A particle in a wavy disc with the harmonics 1 and 2

A hard wall follows (1.25ρ cos t, ρ sin t), with ρ = 1 + 0.2 cos t + 0.15 cos 2t. Bound the lowest eigenvalue λ of the continuum −∇² inside.

Bounds, including those on the sums u and v, are rounded outwards (lower ones down, upper ones up). Percentages come from the printed bounds.

The area is 1.2890625π, so Faber–Krahn gives λ ≥ 4.486. In polar coordinates, these two sums solve −∇²ψ = k²ψ exactly, for k = 2.21 and 2.26:

u = J₀(2.21r) + 0.48 J₁(2.21r) cos θ + 0.84 J₂(2.21r) cos 2θ + 0.08 J₃(2.21r) cos 3θ
v = J₀(2.26r) + 0.51 J₁(2.26r) cos θ + 0.82 J₂(2.26r) cos 2θ + 0.1 J₃(2.26r) cos 3θ

Along the part of the wall that symmetry doesn't repeat, with each term rounded to three decimals and left out if that gives zero:

t | r, θ | u on the wall | v on the wall
0° | 1.687, 0.0° | −0.401 + 0.020 + 0.355 + 0.033 = 0.007 | −0.403 + 0.004 + 0.333 + 0.042 = −0.024
15° | 1.634, 12.1° | −0.393 + 0.043 + 0.340 + 0.026 = 0.016 | −0.399 + 0.028 + 0.321 + 0.033 = −0.017
30° | 1.488, 24.8° | −0.342 + 0.098 + 0.261 + 0.008 = 0.025 | −0.358 + 0.090 + 0.252 + 0.010 = −0.006
45° | 1.292, 38.7° | −0.207 + 0.147 + 0.089 − 0.010 = 0.019 | −0.232 + 0.147 + 0.087 − 0.013 = −0.011
60° | 1.095, 54.2° | −0.007 + 0.145 − 0.115 − 0.015 = 0.008 | −0.035 + 0.150 − 0.114 − 0.020 = −0.019
75° | 0.939, 71.5° | 0.181 + 0.087 − 0.248 − 0.009 = 0.011 | 0.154 + 0.092 − 0.248 − 0.012 = −0.014
90° | 0.850, 90.0° | 0.294 − 0.273 = 0.021 | 0.270 − 0.275 = −0.005
105° | 0.834, 108.5° | 0.315 − 0.089 − 0.212 + 0.007 = 0.021 | 0.291 − 0.094 − 0.213 + 0.009 = −0.007
120° | 0.881, 125.8° | 0.254 − 0.163 − 0.090 + 0.009 = 0.010 | 0.229 − 0.172 − 0.091 + 0.012 = −0.022
135° | 0.972, 141.3° | 0.140 − 0.211 + 0.071 + 0.005 = 0.005 | 0.112 − 0.222 + 0.071 + 0.007 = −0.032
150° | 1.075, 155.2° | 0.015 − 0.229 + 0.233 − 0.004 = 0.015 | −0.013 − 0.238 + 0.232 − 0.005 = −0.024
165° | 1.157, 167.9° | −0.076 − 0.227 + 0.348 − 0.015 = 0.030 | −0.103 − 0.233 + 0.345 − 0.019 = −0.010
180° | 1.188, 180.0° | −0.108 − 0.223 + 0.388 − 0.019 = 0.038 | −0.135 − 0.228 + 0.384 − 0.025 = −0.004

A fine grid with a bound on the second derivative proves u ≥ 0.0047 and v ≤ −0.0038 on the whole wall. As v(0) = 1, a nodal domain of v lies inside, so λ ≤ 2.26² = 5.1076. If u were negative somewhere inside, that nodal domain would have the level 2.21², and so by Faber–Krahn an area of at least 1.184π. For r ≤ 0.35, |Jₘ(x)| ≤ (x/2)ᵐ/m! gives u ≥ J₀(0.7735) − 0.250 > 0. The remaining area 1.1665625π is too small. So u is positive, and by Barta λ ≥ 2.21² = 4.8841. Linear programs for the coefficients, which must leave a margin for the gaps in the grid, give:

highest order | lower | upper | gap/upper | time
0 | 2.03 | none found | – | 0.2 s
1 | 2.71 | 8.01 | 66% | 0.4 s
2 | 4.88 | 5.17 | 5.6% | 0.3 s
4 | 4.92 | 5.08 | 3.1% | 0.7 s
7 | 4.987 | 5.012 | 0.50% | 0.8 s
11 | 4.9978 | 5.0013 | 0.070% | 1.3 s
17 | 4.9985 | 5.0006 | 0.042% | 1.8 s

The best lower bound, 4.9985, beats Faber–Krahn by 11%.